The vertical singlet–triplet gap of fumaronitrile, by partitioning

Fumaronitrile, C₄H₂N₂, is the planar all-trans zigzag CH(CN)–CH(CN), numbered 1 to 2 in that order, with C3–N4 on C1 and C5–N6 on C2. Its chain bonds lie in the yz plane at ±30° to +y, with the even atoms towards +z, and all its angles are 120° (180° at a triple bond), with the zigzag continued by the CN on C1 and the CN on C2. Its bonds, and their symmetric copies, are C1–C2 = 1.35, C1–C3 = 1.43, C3–N4 = 1.16 and C–H = 1.09 Å. Ĥ is the Coulomb Hamiltonian of 6 π electrons (34 more are frozen) in 6 orbitals: π₁² π₂² π₃² of Hartree–Fock (RHF) in cc-pVDZ, and the 3 virtual π combinations closest to the STO-3G space. Its rounded integrals define a finite-basis problem, not the continuum one. Energies are in mEh, with totals counted from E(RHF) = −261.513 Eh. The Fock levels are π₁ −565 (20% each on C1 and C2), π₂ −516 (25% each on C3 and C5), π₃ −410 (27% each on C1 and C2), π₄ 104 (30% each on C1 and C2), π₅ 324 (27% each on C3 and C5) and π₆ 399 (20% each on C3 and C5). Percentages are uncertified weights of orbitals on atoms and, below, of vectors in excitations i → a of the RHF determinant (only the largest are listed). The active orbitals are then relaxed to minimize the mean energy of the two states below (CASSCF), and keep their names.

Bound G = E(triplet) − E(singlet) between the lowest states of each spin in these orbitals (labels in C₂h), from growing sets of perturbatively selected configurations. Bounds are rounded outwards. Widths are taken from the printed bounds; other table entries, intermediate steps and diagnostics use unrounded values.

As an exception, the bounds on G come from the printed bounds on the two energies. The Ritz bound U is rounded up.

Each set starts from the heaviest configuration in its spin's lowest state, as found by an untimed diagonalization. The kept configurations give a Ritz bound U, with residual r. Replacing Ĥ's block among the others by anything smaller gives a lower bound, as a small Schur complement. Two choices are a flat floor q, and a scaled diagonal U + κ(D − U), with D each configuration's mean energy. The best q and κ are found from that whole block, and proved by Cholesky factorizations. For small r, the scaled bound is usually about U − e₂/κ, where e₂ = Σr²/(D − U) is the second-order correction.

The singlet (92 ¹Ag states) starts from RHF's occupations. Its largest second-order terms are 11.0 (π₃² → π₄²), 8.70 (π₁ π₃ → π₄ π₆) and 6.66 (π₂ π₃ → π₄ π₅). With a residual norm of 257.60 and q = 204, the flat bound is 103.36 − √(100.64² + 257.60²) ≈ −174.
kept | ms | U | ‖r‖ | q | flat bound | e₂ | κ | scaled bound | state that limits κ
1 | 4 | 2.8 | 258 | 204 | −173.2 | 68.4 | 0.29 | −147.4 | 23% π₃² → π₄²
4 | 3 | −20.2 | 242 | 274 | −164.8 | 53.8 | 0.38 | −136.8 | 15% π₁ π₃ → π₄²
6 | 3 | −34.8 | 215 | 306 | −143.3 | 38.3 | 0.45 | −112.2 | 15% π₁ π₃ → π₄²
14 | 3 | −59.4 | 160 | 316 | −151.3 | 19.4 | 0.47 | −110.6 | 12% π₁ π₃ → π₄²
26 | 3 | −77.5 | 90.7 | 476 | −97.4 | 4.80 | 0.52 | −88.8 | 7.6% π₂ π₃² → π₄ π₅²
41 | 4 | −81.8 | 47.4 | 501 | −86.2 | 1.19 | 0.53 | −84.3 | 8.7% π₂² π₃ → π₄² π₅
With 26 kept, the scaled bound is 5.6 under the uncertified −83.243, and the flat one 14. Plain U − e₂ is no bound: with 1 kept it gives −65.6, above that −83.243.

The triplet (99 ³Bu states) starts from π₃ → π₄. Its largest second-order terms are 16.4 (π₂ → π₅), 14.8 (π₁ → π₄) and 12.5 (π₁ → π₆). With a residual norm of 247.96 and q = 169, the flat bound is 159.56 − √(9.44² + 247.96²) ≈ −88.6.
kept | ms | U | ‖r‖ | q | flat bound | e₂ | κ | scaled bound | state that limits κ
1 | 4 | 150.2 | 248 | 169 | −88.6 | 101 | 0.06 | −75.4 | 56% π₁ → π₄
3 | 3 | 128.5 | 241 | 307 | −40.8 | 73.0 | 0.30 | −18.0 | 29% π₂ π₃ → π₄²
8 | 3 | 98.5 | 216 | 358 | −27.9 | 42.7 | 0.40 | 6.8 | 23% π₂ π₃ → π₄²
20 | 4 | 85.6 | 206 | 385 | −52.6 | 37.8 | 0.45 | −0.5 | 24% π₂ π₃ → π₄²
26 | 4 | 63.1 | 146 | 537 | 12.1 | 16.5 | 0.51 | 27.5 | 12% π₂² → π₄ π₅
45 | 5 | 47.0 | 73.4 | 745 | 37.9 | 3.44 | 0.63 | 40.7 | 16% π₁ π₂ → π₅²
With 26 kept, the scaled bound is 15 under the uncertified 42.690, and the flat one 31. Plain U − e₂ is no bound: with 1 kept it gives 49.2, above that 42.690. Ignoring the signs outside the kept 26, as Gershgorin's discs do, would cut κ from 0.51 to −0.003.

Factorizations show that no other symmetry of either spin in this space falls below its bound. Row by row, with the better lower bound, G lies in [−78.2, 297.6], [2.2, 265.3], [41.6, 210.7], [58.9, 196.2], [105.0, 151.9] and [122.5, 131.3]. The last is [3.33, 3.58] eV, with a width of 7.0% of the uncertified |G| = 125.9 mEh. In this space the singlet is lower, as row 2 is the first to show.

Varying C3–N4, with new orbitals and about 45% kept:
C3–N4 | singlet | energy | triplet | energy | G
1.00 Å | ¹Ag, 92% RHF's occupations | [67.3, 68.5] | ³Bu, 88% π₃ → π₄ | [208.0, 211.9] | [139.5, 144.6]
1.16 Å | ¹Ag, 88% RHF's occupations | [−84.3, −81.8] | ³Bu, 81% π₃ → π₄ | [40.7, 47.0] | [122.5, 131.3]
1.30 Å | ¹Ag, 84% RHF's occupations | [−1.6, 3.0] | ³Bu, 75% π₃ → π₄ | [94.7, 105.5] | [91.7, 107.1]
1.40 Å | ¹Ag, 78% RHF's occupations | [102.3, 109.6] | ³Bu, 70% π₃ → π₄ | [173.6, 186.9] | [64.0, 84.6]

So G falls at each step from 1.00 Å to 1.40 Å.